Bottom of the lowest band, from local energies, in an orthorhombic lattice with space group Pnnn

A particle in the infinite continuum has H = −∇² + V, where

V = −2 C₁ + 2 C₂ − 1.5 C₃
C₁ = sin x sin y
C₂ = sin x sin z
C₃ = cos x cos y cos z

The coordinates are the phases bᵢ·r of the cell's reciprocal basis, so ∇² = ∂x² + 1.5∂y² + 2∂z², with energies in units of ħ²b₁²/2m. Reciprocal vectors G = (h, j, l) have integer entries, and |G|² = h² + 1.5j² + 2l². Bound the least energy E₀, which is measured from V's mean.

Bounds are rounded outwards (lower ones down, upper ones up). Percentages come from the printed numbers.

Term by term V ≥ −(2×1 + 2×1 + 1.5×1) = −5.5, and subdividing the cell proves V ≥ v = −4.01. To improve on E₀ ≥ −4.01, write H = (∇ + ∇S)†·(∇ + ∇S) + ε, with S real and periodic. Here ε = V + ∇²S − |∇S|² is the local energy of exp(−S). The first term is nonnegative and annihilates exp(−S), so min ε ≤ E₀ ≤ max ε (Barta).

Build S from C₁, C₂ and C₃. Each symmetrized wave C below has −∇²C = tC, so its coefficient in ∇Cᵢ·∇Cⱼ is that in CᵢCⱼ times (tᵢ + tⱼ − t)/2.

wave | t | size at most
C₁ | 2.5 | 1
C₂ | 3 | 1
C₃ | 4.5 | 1
C₄ = sin y sin z | 3.5 | 1
C₅ = cos 2x | 4 | 1
C₆ = cos 2y | 6 | 1
C₇ = cos 2x sin y sin z | 7.5 | 1
C₈ = cos 2z | 8 | 1
C₉ = cos 2x cos 2y | 10 | 1
C₁₀ = sin 2x sin 2y cos z | 12 | 1
C₁₁ = cos 2x cos 2z | 12 | 1
C₁₂ = sin 2x cos y sin 2z | 13.5 | 1
C₁₃ = cos 2y cos 2z | 14 | 1
C₁₄ = cos 2x cos 2y cos 2z | 18 | 1

C₁² = 1/4 − (1/4) C₅ − (1/4) C₆ + (1/4) C₉, so |∇C₁|² = 5/8 − (1/8) C₅ + (1/8) C₆ − (5/8) C₉
C₁C₂ = (1/2) C₄ − (1/2) C₇, so ∇C₁·∇C₂ = (1/2) C₄ + (1/2) C₇
C₁C₃ = (1/4) C₁₀, so ∇C₁·∇C₃ = −(5/8) C₁₀
C₂² = 1/4 − (1/4) C₅ − (1/4) C₈ + (1/4) C₁₁, so |∇C₂|² = 3/4 − (1/4) C₅ + (1/4) C₈ − (3/4) C₁₁
C₂C₃ = (1/4) C₁₂, so ∇C₂·∇C₃ = −(3/4) C₁₂
C₃² = 1/8 + (1/8) C₅ + (1/8) C₆ + (1/8) C₈ + (1/8) C₉ + (1/8) C₁₁ + (1/8) C₁₃ + (1/8) C₁₄, so |∇C₃|² = 9/16 + (5/16) C₅ + (3/16) C₆ + (1/16) C₈ − (1/16) C₉ − (3/16) C₁₁ − (5/16) C₁₃ − (9/16) C₁₄

For S = s₁C₁ + s₂C₂ + s₃C₃, ε has mean −0.625 s₁² − 0.75 s₂² − 0.5625 s₃², and its terms include C₁ times −2 − 2.5 s₁, C₂ times 2 − 3 s₂ and C₃ times −1.5 − 4.5 s₃.

The coefficients −0.8, 2/3 and −1/3 would make ∇²S cancel V. Tuned for a term-by-term estimate, S = −0.42 C₁ + 0.42 C₂ − 0.33 C₃ gives
ε = −0.30380625 − 0.95 C₁ + 0.74 C₂ − 0.015 C₃ + 0.1764 C₄ + 0.03211875 C₅ − 0.04246875 C₆ + 0.1764 C₇ − 0.05090625 C₈ + 0.11705625 C₉ + 0.17325 C₁₀ + 0.15271875 C₁₁ − 0.2079 C₁₂ + 0.03403125 C₁₃ + 0.06125625 C₁₄.
The waves add up to at most 2.9296 in size, so E₀ ≥ −3.234.

Tuned for the true minimum, S = −0.51 C₁ + 0.53 C₂ − 0.19 C₃ gives
ε = −0.39354375 − 0.725 C₁ + 0.41 C₂ − 0.645 C₃ + 0.2703 C₄ + 0.09145625 C₅ − 0.03928125 C₆ + 0.2703 C₇ − 0.07248125 C₈ + 0.16481875 C₉ + 0.121125 C₁₀ + 0.21744375 C₁₁ − 0.15105 C₁₂ + 0.01128125 C₁₃ + 0.02030625 C₁₄.
At (π/2, π/2, 0), ε ≈ −1.287, and subdivision proves −1.380 ≤ ε ≤ 1.14 everywhere.

Since min ε is concave in S, it can be maximized numerically, and then proved by subdivision. The listed waves join S in order of their terms' sizes in the last ε above. The shortfall is measured from the upper end of −0.8091 ≤ E₀ ≤ −0.8090, which Ritz's method and a Schur complement give in 563 fully symmetric functions (the ground state is positive, so it has that symmetry).

waves in S | rounded coefficients of C₁, C₂, C₃ | E₀ ≥ | relative shortfall | time
C₁, C₂ and C₃ | −0.51, 0.53, −0.18 | −1.380 | 71% | 0.1 s
+ C₄, C₇ | −0.62, 0.53, −0.19 | −1.300 | 61% | 0.7 s
+ C₉, C₁₁, C₁₂ | −0.69, 0.59, −0.23 | −1.044 | 29% | 0.8 s
+ C₅, C₆, C₈, C₁₀, C₁₃, C₁₄ | −0.70, 0.59, −0.25 | −0.955 | 18% | 0.9 s
+ 14 more from the previous row's ε | −0.77, 0.64, −0.28 | −0.856 | 5.8% | 1.2 s

The dual of the first row minimizes the energy over densities subject only to the uncertainty relation ⟨−∇²⟩ ≥ (25/16) ⟨C₁⟩²/⟨5/8 − (1/8) C₅ + (1/8) C₆ − (5/8) C₉⟩ and those for other mixtures of C₁, C₂ and C₃. These means are uncertified:

mean of | relaxed density | ground state
C₁ | 0.56 | 0.40
C₂ | −0.51 | −0.36
C₃ | 0.001 | 0.045
−∇² | 0.76 | 0.79

Second-order perturbation theory gives −2²×(1/4)/2.5 − 2²×(1/4)/3 − 1.5²×(1/8)/4.5 ≈ −0.7958, which is provably too high, by about 1.6% of |E₀|.